Ground-state bootstrap of two coupled Kerr oscillators with one- and two-photon driving

Bosonic modes a and b have, with no cut-off on the number of quanta,
  H = a†²a² + 2(a† + a) + 2b†²b² − 3b†b − 2(b†² + b²) − 0.25(a†b + b†a).
Bound its lowest eigenvalue E₀ on both sides.

Bounds, including derived ones, are rounded outwards (lower ones down, upper ones up). Widths and growth factors come from the printed numbers.

Means are taken in a ground state, averaged over complex conjugation, so they are real. The equations of motion are
  [a, H] = 2a†a² − 0.25b + 2
  [b, H] = 4b†b² − 0.25a − 4b† − 3b
Stationarity, ⟨[O, H]⟩ = 0, gives
  O = a: 2⟨a†a²⟩ − 0.25⟨b⟩ + 2 = 0
  O = b: 4⟨b†b²⟩ − 0.25⟨a⟩ − 7⟨b⟩ = 0
  O = a²: 4⟨a†a³⟩ + 2⟨a²⟩ − 0.5⟨ab⟩ + 4⟨a⟩ = 0
  O = a†b: −2⟨a†b†a²⟩ + 4⟨b†²ab⟩ − 0.25⟨a†a⟩ − 4⟨ab⟩ − 3⟨b†a⟩ + 0.25⟨b†b⟩ − 2⟨b⟩ = 0
  O = ab: 2⟨a†a²b⟩ + 4⟨b†ab²⟩ − 0.25⟨a²⟩ − 3⟨ab⟩ − 4⟨b†a⟩ − 0.25⟨b²⟩ + 2⟨b⟩ = 0
No operator lowers the ground energy, so ⟨O†[H, O]⟩ ≥ 0:
  O = a: −2⟨a†²a²⟩ + 0.25⟨b†a⟩ − 2⟨a⟩ ≥ 0
  O = a†: 2⟨a†²a²⟩ + 4⟨a†a⟩ − 0.25⟨b†a⟩ + 2⟨a⟩ ≥ 0
  O = b: −4⟨b†²b²⟩ + 0.25⟨b†a⟩ + 4⟨b²⟩ + 3⟨b†b⟩ ≥ 0
  O = b†: 4⟨b†²b²⟩ − 0.25⟨b†a⟩ − 4⟨b²⟩ + 5⟨b†b⟩ − 3 ≥ 0
  O = a†a: 0.25⟨b†a⟩ − 2⟨a⟩ ≥ 0
  O = a†b: 2⟨a†²b†a²b⟩ − 4⟨a†b†²ab²⟩ + 0.25⟨a†b†a²⟩ + 4⟨a†ab²⟩ + 7⟨a†b†ab⟩ − 0.25⟨b†²ab⟩ − 4⟨b†²b²⟩ + 2⟨b†ab⟩ + 0.25⟨b†a⟩ + 4⟨b²⟩ + 3⟨b†b⟩ ≥ 0

By themselves, squares O†O with O above degree 2 add nothing, since their leading terms can't cancel. They count in the rows that impose both ⟨O†O⟩ ≥ 0 and ⟨O†[H, O]⟩ ≥ 0. The table has the least and greatest ⟨H⟩ that the constraints allow, for all O up to a degree, from exactly checked semidefinite duals. The width between them is relative to 0.661, the best upper bound's gain over the best coherent state, whose energy is about −9.809.

constraints | free moments | lower | upper | width | seconds
squares only | 37 | −10.657 | none | — | 0.04
both, degree 2 | 51 | −10.650 | −5.662 | 7.5 | 0.1
both, degree 3 | 120 | −10.491 | −9.082 | 2.1 | 2
both, degree 4 | 228 | −10.470366379 | −10.459 | 0.017 | 25

A trial state with 30 oscillator states a mode gives E₀ ≤ −10.470366370. With constraints left out at degree 3, each bound's distance from the opposite end of the best interval, [−10.470366379, −10.470366370], grows by the factor in brackets:

restriction | lower | upper
O above degree 2 only annihilates | −10.577 (×5.2) | −8.327 (×1.5)
O above degree 2 has at most one creation operator | −10.567 (×4.7) | −8.959 (×1.1)
no O above degree 2 mixes modes | −10.492 (×1.0) | −9.064 (×1.0)
⟨O†[H, O]⟩ ≥ 0 only to degree 2, stationarity kept | −10.494 (×1.1) | −9.011 (×1.1)
⟨O†O⟩ only to degree 2 | −10.604 (×6.5) | −7.861 (×1.9)

With ⟨H⟩ at most the trial state's energy, the constraints bound other means, beside uncertified values.

mean of | certified at degree 3 | an optimum with squares only
a†a | [1.285, 1.305] | 1.29
b†b | [1.899, 1.965] | 2.01
a†²a² | [1.063, 1.103] | 1.07
a† + a | [−2.192, −2.173] | −2.18
a†² + a² | [1.809, 1.848] | 1.81
a†b + b†a | [2.50, 3.02] | 2.58
a†b† + ab | [2.47, 2.99] | 2.54
a†b†ab | [2.43, 2.54] | 2.56

The best coherent state, rounded to a = −1.1 and b = −1.3, gives E₀ ≤ −9.768. The ratio ⟨a†²a²⟩/⟨a†a⟩² is in [0.624, 0.668], so the number distribution is narrower than Poisson's. The variance of a + a† is in [0.57, 0.74], below the vacuum's 1.